Sharing out the kinetic energy in H₅⁴⁺ as a piece of the face-centred cubic lattice

Nuclei 1–5, each of charge 1, are fixed at (0,0,1), (1,1,1), (2,1,0), (3,1,1) and (4,2,1), in units of 1/√2. An electron in ℝ³, at distances r₁, …, r₅ from them, has H = −½Δ − 1/r₁ − … − 1/r₅ in atomic units. How well do fragments of fewer than 5 nuclei bound its ground energy E from below?

Bounds are rounded outwards (lower ones down, upper ones up). Gaps, and the percentages of them closed, come from the printed bounds.

The point group C₂ makes the sites within {1,5} and {2,4} equivalent. The distances are
site | to 1 | to 2 | to 3 | to 4 | to 5
1 | 0 | 1 | 1.73 | 2.24 | 3.16
2 | 1 | 0 | 1 | 1.41 | 2.24
3 | 1.73 | 1 | 0 | 1 | 1.73

If H is an average of Hamiltonians with charges on fewer sites, E is at least the average of their ground energies, since H's ground state is a trial state for each of these fragments. If each fragment's weight is shared among its images under C₂, it's enough to match the total charges 2 on {1,5}, 2 on {2,4} and 1 on {3}. Single atoms do best with charge 5 each and the weights 2/5, 2/5 and 1/5, which gives E ≥ −12.5. For more sites, a search with linear programs picks weights, and charges in steps of 0.5. Pairs are certified in spheroidal coordinates, larger fragments by Birman–Schwinger.

With nearest-neighbour pairs:
−½Δ − 3/r₁ − 2/r₂ (sites 1 apart) ≥ −6.651, weight 2/3
−½Δ − 2/r₂ − 3/r₃ (sites 1 apart) ≥ −6.651, weight 1/3
The charges add up: (2/3)(3) = 2 on {1,5}; (2/3)(2) + (1/3)(2) = 2 on {2,4}; (1/3)(3) = 1 on {3}. So E ≥ −(2/3)(6.651) − (1/3)(6.651) ≥ −6.651.

With all pairs:
−½Δ − 2.5/r₁ − 2.5/r₃ (sites 1.73 apart) ≥ −4.805, weight 2/5
−½Δ − 2.5/r₁ − 2.5/r₄ (sites 2.24 apart) ≥ −4.344, weight 2/5
−½Δ − 2.5/r₂ − 2.5/r₄ (sites 1.41 apart) ≥ −5.267, weight 1/5
The charges add up: (2/5)(2.5) + (2/5)(2.5) = 2 on {1,5}; (2/5)(2.5) + (1/5)(5) = 2 on {2,4}; (2/5)(2.5) = 1 on {3}. So E ≥ −(2/5)(4.805) − (2/5)(4.344) − (1/5)(5.267) ≥ −4.713.

With triples:
−½Δ − 1.5/r₁ − 1.5/r₂ − 2/r₄ (sites 1, 2.24, 1.41 apart) ≥ −4.176, weight 1/3
−½Δ − 2/r₁ − 1.5/r₃ − 1.5/r₄ (sites 1.73, 2.24, 1 apart) ≥ −3.974, weight 5/9
−½Δ − 1.5/r₁ − 1.5/r₃ − 1.5/r₅ (sites 1.73, 3.16, 1.73 apart) ≥ −2.967, weight 1/18
−½Δ − 2/r₁ − 1.5/r₃ − 2/r₅ ≥ −3.769, weight 1/18
The charges add up: (1/3)(1.5) + (5/9)(2) + (1/18)(3) + (1/18)(4) = 2 on {1,5}; (1/3)(3.5) + (5/9)(1.5) = 2 on {2,4}; (5/9)(1.5) + (1/18)(1.5) + (1/18)(1.5) = 1 on {3}. So E ≥ −(1/3)(4.176) − (5/9)(3.974) − (1/18)(2.967) − (1/18)(3.769) ≥ −3.974.

With quadruples:
−½Δ − 1/r₁ − 1/r₂ − 1/r₃ − 1.5/r₄ (sites 1, 1.73, 2.24, 1, 1.41, 1 apart) ≥ −3.634, weight 14/27
−½Δ − 1/r₁ − 1/r₂ − 1/r₃ − 1.5/r₅ (sites 1, 1.73, 3.16, 1, 2.24, 1.73 apart) ≥ −3.032, weight 4/27
−½Δ − 1.5/r₁ − 1/r₂ − 1.5/r₃ − 2/r₅ ≥ −4.381, weight 2/9
−½Δ − 1.5/r₁ − 1.5/r₂ − 1.5/r₄ − 1.5/r₅ (sites 1, 2.24, 3.16, 1.41, 2.24, 1 apart) ≥ −4.537, weight 1/9
The charges add up: (14/27)(1) + (4/27)(2.5) + (2/9)(3.5) + (1/9)(3) = 2 on {1,5}; (14/27)(2.5) + (4/27)(1) + (2/9)(1) + (1/9)(3) = 2 on {2,4}; (14/27)(1) + (4/27)(1) + (2/9)(1.5) = 1 on {3}. So E ≥ −(14/27)(3.634) − (4/27)(3.032) − (2/9)(4.381) − (1/9)(4.537) ≥ −3.812.

All 5 nuclei together, with 11 Sturmian shells each, give −3.6872 ≤ E ≤ −3.6826 in 1.3 s. Gaps are measured from −3.6826.
fragments | site sets tried | lower | gap/(−E) | previous gap closed | added time
atoms | 3 | −12.5 | 239% | – | –
nearest-neighbour pairs | 2 | −6.651 | 81% | 66% | 0.1 s
all pairs | 6 | −4.713 | 28% | 65% | 0.1 s
triples | 6 | −3.974 | 7.9% | 72% | 13 s
quadruples | 3 | −3.812 | 3.5% | 56% | 12 s

By weight, the chosen pairs are 1.87 apart, against 1.65 over all 10 pairs. Searching again without one pair and its equivalents takes −4.713 to −5.009 for {1,3}, −4.816 for {1,4} and −4.810 for {2,4}. The pair bound lets each fragment choose its own state, with these uncertified moments:
state | ⟨−½Δ⟩ | ⟨1/r⟩ at 1,5 | ⟨1/r⟩ at 2,4 | ⟨1/r⟩ at 3
{1,3}, charges 2.5, 2.5 | 2.73 | 1.51 | – | 1.51
{1,4}, charges 2.5, 2.5 | 2.82 | 1.43 | 1.43 | –
{2,4}, charges 2.5, 2.5 | 2.80 | – | 1.61 | –
all 5 | 1.2 | 0.679 | 1.15 | 1.26
On average they pay 2.78 of kinetic energy for 7.49 of attraction, where the real state pays 1.2 for 4.9.

The nuclei repel by at least 7.072, so the −6.651 from nearest-neighbour pairs, unlike the atoms' bound, puts this geometry above −0.5, the energy of hydrogen and 4 distant bare nuclei.